Bounds on the spin states of two spin-1 ions joined by a ligand at 105°

The cluster has six orbitals and eight electrons, with model parameters in eV:
- ions A and B: orbitals d₁ and d₂ at ε = −5.4; U = 5, J = 0.8
- ligand L: orbitals x and y at ε = −6; U = 4, J = 1.2
Each atom has Σ εᵢnᵢ + U Σ nᵢ↑nᵢ↓, plus Kanamori's (U − 5J/2)nᵢnⱼ − 2J Sᵢ·Sⱼ + J(c†ᵢ↑c†ᵢ↓cⱼ↓cⱼ↑ + h.c.) for each pair of its orbitals. The hopping −t Σσ (c†ᵢσ cⱼσ + h.c.) has t = 0.79 for A(d₁)–L(x); t = −0.79 for B(d₁)–L(x); t = 0.61 for A(d₁)–L(y) and B(d₁)–L(y); t = −0.1 for A(d₁)–B(d₁).

E(S) is this finite model's lowest energy with total spin S, measured from −28.4 eV, the rounded minimum without hopping. Which spin is lowest, and how much of the Hilbert space does a proof need?

Bounds are rounded outwards (lower ones down, upper ones up, after a tiny safety margin that can shift even round values). Differences and percentages come from the printed numbers.

Write n(s) for an atom with n electrons and spin s. The atomic multiplets used below are
- A and B: 1(1/2) at −5.4; 2(1) at −8.2; 2(0) at −6.6; 3(1/2) at −5.2
- L: 2(1) at −11.6; 2(0) at −9.2 and −6.8; 3(1/2) at −12; 4(0) at −12

Sort the states of spin S into classes by the multiplet on each atom, merging classes that differ by a symmetry of the bond pattern. If a state's parts have lengths xₖ, then ⟨H⟩ ≥ Σ fₖxₖ² − 2Σ τₖₗxₖxₗ, where fₖ is class k's atomic energy and τₖₗ, for l < k, is the norm of the hopping between two classes. So this comparison matrix's lowest eigenvalue bounds E(S) from below. H also conserves the parity of the electron count in each of {A(d₁), L(x), L(y), B(d₁)}, A(d₂) and B(d₂), so each parity sector can have its own matrix, and E(S) is at least the least of their bounds. Numerically a lowest state lies in (even, odd, odd) for S = 0, 1 and 2. There the matrix has eight classes for S = 0, eight classes for S = 1 and three classes for S = 2. Hopping within a class lowers f by the amount shown.

class | A L B | f | τ to earlier rows, S = 0 | τ to earlier rows, S = 1 | τ to earlier rows, S = 2 | x² at the bound, S = 2 | true weight
1 | 2(1) 4(0) 2(1) | 0 | – | – | – | 0.835 | 0.841
2 | 2(1) 4(0) 2(0) | 1.6 | no such state | – | no such state | – | –
3 | 3(1/2) 3(1/2) 2(1) | 3 | 1.41 to 1, 0.0500 within | 1.41 to 1, 0.998 to 2, 0.100 within | 1.41 to 1, 0.100 within | 0.159 | 0.153
4 | 2(0) 4(0) 2(0) | 3.2 | – | no such state | no such state | – | –
5 | 3(1/2) 3(1/2) 2(0) | 4.6 | 0.0866 to 3, 1.41 to 4, 0.0500 within | 0.998 to 2, 0.0866 to 3, 0.0500 within | no such state | – | –
6 | 3(1/2) 4(0) 1(1/2) | 5.8 | 0.173 to 1, 1.22 to 3, 0.100 to 4, 0.706 to 5 | 0.141 to 1, 0.141 to 2, 1.22 to 3, 0.706 to 5 | no such state | – | –
7 | 3(1/2) 2(1) 3(1/2) | 6.4 | 0.706 to 3, 1.22 to 5 | 1.22 to 3, 0.998 to 5 | 1.41 to 3 | 0.006 | 0.006
8 | 3(1/2) 2(0) 3(1/2) | 8.8 | 1.22 to 3, 0.706 to 5 | 1.22 to 3, 0.706 to 5 | no such state | – | –
9 | 3(1/2) 2(0) 3(1/2) | 11.2 | 1.22 to 3, 0.706 to 5 | 1.22 to 3, 0.706 to 5 | no such state | – | –

With their entries unrounded, the matrices' lowest eigenvalues are at least −0.7004, −0.8605 and −0.6164. Next, keep all states below a cut in f. Alone they give an upper bound. Keeping their coupling to the rest, whose own block is replaced by floors from its comparison matrix, gives a lower bound. For S = 2 the cuts keep 1, 1, 9, 15 and 15 of 15 states. The last row is a verified diagonalization, and the others took 0.4 s in all.

method | E(0) | E(1) | E(2)
classes by charge alone | ≥ −1.3042 | ≥ −1.0518 | ≥ −0.6340
classes by multiplet | ≥ −0.7464 | ≥ −1.0462 | ≥ −0.6340
classes by multiplet and parity | ≥ −0.7004 | ≥ −0.8605 | ≥ −0.6164
cut at 1 eV | [−0.701, 0.001] | [−0.861, 0.001] | [−0.617, 0.001]
cut at 3 eV | [−0.701, 0.001] | [−0.861, 0.001] | [−0.617, 0.001]
cut at 6 eV | [−0.5918, −0.5588] | [−0.5952, −0.5604] | [−0.6020, −0.5635]
cut at 10 eV | [−0.5918, −0.5908] | [−0.5952, −0.5945] | [−0.6020, −0.6019]
cut at 16 eV | [−0.5918, −0.5917] | [−0.5952, −0.5951] | [−0.6020, −0.6019]
all states | [−0.59176, −0.59175] | [−0.59518, −0.59517] | [−0.60192, −0.60191]

For S = 2 the multiplet bound in the sector shown misses the last row's upper end by 0.01449 eV, or 2.4% of |E(2)|, which measures the gain from hopping. Making the true state's couplings between classes all negative changes nothing, so the slack comes from its parts not attaining the norms and floors. The ground state is a quintet, and the triplet is 6.73 to 6.75 meV higher. Given its upper bound, the rows down to the cut at 6 eV already exclude the other spins shown. Comparing the bounds by multiplet and parity with each other would wrongly favour S = 1. Successive intervals from S = 0 are in the ratio 1 : 1.97, where a Heisenberg coupling gives 1 : 2 and pure double exchange gives equal ones.

With every hopping scaled, the bound by multiplet and parity and a numerical eigenvector give these brackets.

factor | E(0) | E(1) | E(2) | width/|E(2)|
0.25 | [−0.0426, −0.0413] | [−0.0432, −0.0413] | [−0.04155, −0.04127] | 0.68%
0.5 | [−0.173, −0.160] | [−0.185, −0.161] | [−0.1640, −0.1618] | 1.4%
1.5 | [−1.568, −1.202] | [−2.049, −1.212] | [−1.269, −1.230] | 3.2%
2 | [−2.704, −1.926] | [−3.511, −1.943] | [−2.044, −1.975] | 3.5%